Six protons and nine neutrons in the 0g9/2 shell with J = 0 and J = 1 pairing: bounds on the lowest I = 13/2, T = 3/2 level

Six protons and nine neutrons occupy one j = 9/2 orbit, a finite basis of 20 states, as in the simplest model of ⁹⁵Pd on a ⁸⁰Zr core. In MeV,
H = −n₀ − 0.5 n₁,
where n_J counts the pairs of angular momentum J = 0, …, 9 (isospin 1 for even J, 0 for odd). Bound E, the lowest of the 13 levels with total spin I = 13/2 and isospin T = 3/2.

Bounds are rounded outwards (lower ones down, upper ones up). Gaps and percentages come from the printed numbers.

⟨H⟩ depends only on the mean n_J ≥ 0, so minimizing it under any conditions that every state obeys bounds E from below. There are 15·14/2 = 105 pairs, so E ≥ 105·(−1) = −105. Written as a sum over pairs, T² fixes Y = n₀ + n₂ + n₄ + n₆ + n₈ at T(T + 1)/2 + 3·15·13/8 = 75. Likewise I² fixes X = 2 n₁ + 6 n₂ + 12 n₃ + 20 n₄ + 30 n₅ + 42 n₆ + 56 n₇ + 72 n₈ + 90 n₉ at I(I + 1) + 15·13·j(j + 1) = 195/4 + 19305/4 = 4875. These sum rules give −44.80, at n₀ ≈ 44.79, n₈ = 725/24 and n₉ = 30.

The square of the rank-k multipole operator (k = 2, …, 9) can't be negative. Recoupled into pairs, it is G_k = 15 + 2 Σ R_k(J) n_J ≥ 0, with R_k(J) = −10(−1)^J{9/2 9/2 J; 9/2 9/2 k} (a 6j symbol). The isovector one (k ≥ 1) is G′_k = 45 + 2 (Σ_(J even) − 3 Σ_(J odd)) R_k(J) n_J ≥ 0. The five holes form pairs too. In a channel of w = 2J + 1 (singlet) or 3(2J + 1) (triplet) states, reordering the operators counts h_J = n_J + w(1 − 2·15/20) ≥ 0 of them, so n₀ ≥ 3/2, n₁ ≥ 3/2, n₂ ≥ 15/2, n₃ ≥ 7/2, n₄ ≥ 27/2, n₅ ≥ 11/2, n₆ ≥ 39/2, n₇ ≥ 15/2, n₈ ≥ 51/2 and n₉ ≥ 19/2. The SO(5) quasi-spin Casimir gives n₀ = [(15 − v)(11 − v)/4 + t(t + 1) − 15/4]/10 at seniority v and reduced isospin t. State counting allows (v, t) = (3, 3/2), (3, 1/2) and (5, 3/2), with n₀ = 12/5, 21/10 and 3/2, so n₀ ≤ 12/5.

Of these 28 inequalities the minimum violates 17. Each step imposes the violated one that raises the bound most. Only the closest runners-up are named, and bounds come from the unrounded minima.
1. G₅ = 15 − (858 n₀ + 338 n₁ − 247 n₂ − 387 n₃ − 17 n₄ + 339 n₅ + 104 n₆ − 376 n₇ + 204 n₈ − 36 n₉)/429 is −86.4 there. Imposing G₅ ≥ 0 gives E ≥ −15.26, at n₀ ≈ 15.26, n₂ ≈ 16.77, n₇ = 30 and n₈ ≈ 42.98. In its place, n₀ ≤ 12/5 would give −17.40, G′₉ (which was −45) would give −22.12 and G₇ (which was −76) would give −24.16.
2. Imposing n₀ ≤ 12/5 gives E ≥ −9.21, at n₀ = 12/5, n₁ ≈ 13.60, n₂ ≈ 19.66, n₇ ≈ 16.40 and n₈ ≈ 52.94. In its place, G₃ (which was −85) would give −9.48, G₉ (which was −34) would give −10.70 and n₅ ≥ 11/2 would give −10.98.
3. G₃ = 15 − (6006 n₀ + 4550 n₁ + 2093 n₂ − 555 n₃ − 2429 n₄ − 2709 n₅ − 1120 n₆ + 1568 n₇ + 2940 n₈ − 1764 n₉)/3003 is −84.5 there. Imposing G₃ ≥ 0 gives E ≥ −6.15, at n₀ = 12/5, n₁ = 15/2, n₂ ≈ 18.12, n₆ ≈ 39.88, n₈ ≈ 14.60 and n₉ = 45/2. In its place, G′₉ (which was −48) would give −6.36.
4. Imposing n₅ ≥ 11/2 gives E ≥ −4.35, at n₀ = 12/5, n₁ = 35/9, n₂ ≈ 21.38, n₅ = 11/2, n₆ ≈ 32.30, n₈ ≈ 18.92 and n₉ = 371/18. In its place, n₃ ≥ 7/2 would give −5.79.
5. Imposing n₃ ≥ 7/2 gives E ≥ −3.99, at n₀ = 12/5, n₁ = 19/6, n₂ ≈ 17.91, n₃ = 7/2, n₅ = 11/2, n₆ ≈ 32.94, n₈ ≈ 21.74 and n₉ = 107/6. In its place, n₄ ≥ 27/2 would give no gain.
6. Imposing n₄ ≥ 27/2 gains nothing, but moves the minimum to n₀ = 12/5, n₁ = 19/6, n₂ ≈ 15.13, n₃ = 7/2, n₄ = 27/2, n₅ = 11/2, n₆ ≈ 15.67, n₈ ≈ 28.30 and n₉ = 107/6.
7. Imposing n₆ ≥ 39/2 gains nothing, but moves the minimum to n₀ = 12/5, n₁ = 19/6, n₂ ≈ 11.46, n₃ = 7/2, n₄ = 27/2, n₅ = 11/2, n₆ = 39/2, n₇ = 56/15, n₈ = 619/22 and n₉ = 141/10.
8. Imposing n₇ ≥ 15/2 gains nothing, but moves the minimum to n₀ = 12/5, n₁ = 19/6, n₂ ≈ 7.77, n₃ = 7/2, n₄ = 27/2, n₅ = 11/2, n₆ ≈ 23.36, n₇ = 15/2, n₈ ≈ 27.97 and n₉ = 31/3.
Now all 28 hold, and n₆ ≥ 39/2 is no longer tight. The linear program's multipliers give a certificate, in which no term after the first is negative in this sector. Using Σ n_J = 105,
H = −239/60 + (13/72) G₅ + (31/66) (12/5 − n₀) + (13/360) G₃ + (65/198) h₅ + (13/126) h₃ + (7/33) (Y − 75) + (1/330) (X − 4875) ≥ −239/60.
Leaving out one group at a time, the linear program falls to −4.70 without the hole pairs, to −4.59 without seniority and to −4.40 without the odd-rank G_k, and can spare the G′_k or the even-rank G_k.

Trial states in this sector bound E from above. One of greatest G₂, with n_J ≈ 1.87, 1.84, 9.53, 3.89, 15.02, 5.72, 20.51, 7.56, 28.08, 10.99, gives E ≤ −2.78. The best I = 13/2, T = 3/2 vector in 79 determinants (50 ms), with n_J ≈ 2.37, 1.73, 8.83, 3.65, 14.48, 5.93, 21.45, 8.29, 27.87, 10.39, gives E ≤ −3.23. The best vector's excess of 0.76 MeV over −3.99 comes from the certificate's terms (multiplier times value in the unrounded state), led by (13/72)·2.85 for G₅ (68%), (65/198)·0.435 for h₅ (19%), (13/360)·1.73 for G₃ (8%), (31/66)·0.0342 for (12/5 − n₀) (2%) and (13/126)·0.150 for h₃ (2%). The other 1% is rounding.

For O of the form a†a†a† (T1) or a†a†a (T2), the three-body terms of O†O + OO† ≥ 0 cancel, which leaves 49 matrix conditions on the n_J, of size ≤ 10. Step 8 violates 14, above all T2 at rank 5/2 and isospin 1/2. That one implies −53 n₀ − 86 n₁ + 70 n₂ − 2 n₃ + 7 n₄ + 53 n₅ − 20 n₆ + 80 n₇ − 15 n₈ − 31 n₉ ≥ 0, where step 8 has −84, and this cut alone gives −3.89. With all 49, a minimum (uncertified) has n_J ≈ 2.40, 2.62, 8.07, 3.50, 14.83, 5.52, 21.46, 7.93, 28.23, 10.43.
conditions | E ≥ | gap | time
sum rules | −44.80 | 5543% | <1 ms
linear program | −3.99 | 101% | 3 ms
+ T1 | −3.99 | 101% | 20 ms
+ T2 | −3.72 | 65% | 60 ms
Gaps to the upper bound are shares of the 0.75 MeV of binding below −2.48, the mean energy of all T = 3/2 states. So −3.72 ≤ E ≤ −3.23 MeV, with the lower bound from the T2 row, whose own certificate isn't printed.

Adding ⟨H⟩ ≤ −3.23 and extremizing each n_J encloses its mean in the true lowest state.
J | linear program | + T1, T2
0 | 1.50 to 2.40 | 1.68 to 2.40
1 | 1.66 to 3.71 | 1.66 to 3.09
2 | 7.50 to 10.96 | 7.50 to 10.13
3 | 3.50 to 5.84 | 3.50 to 5.33
4 | 13.50 to 18.47 | 13.50 to 17.98
5 | 5.50 to 7.80 | 5.50 to 7.16
6 | 19.50 to 26.56 | 19.50 to 25.52
7 | 7.50 to 9.84 | 7.50 to 9.84
8 | 25.50 to 30.40 | 25.50 to 29.75
9 | 9.50 to 11.70 | 9.50 to 11.47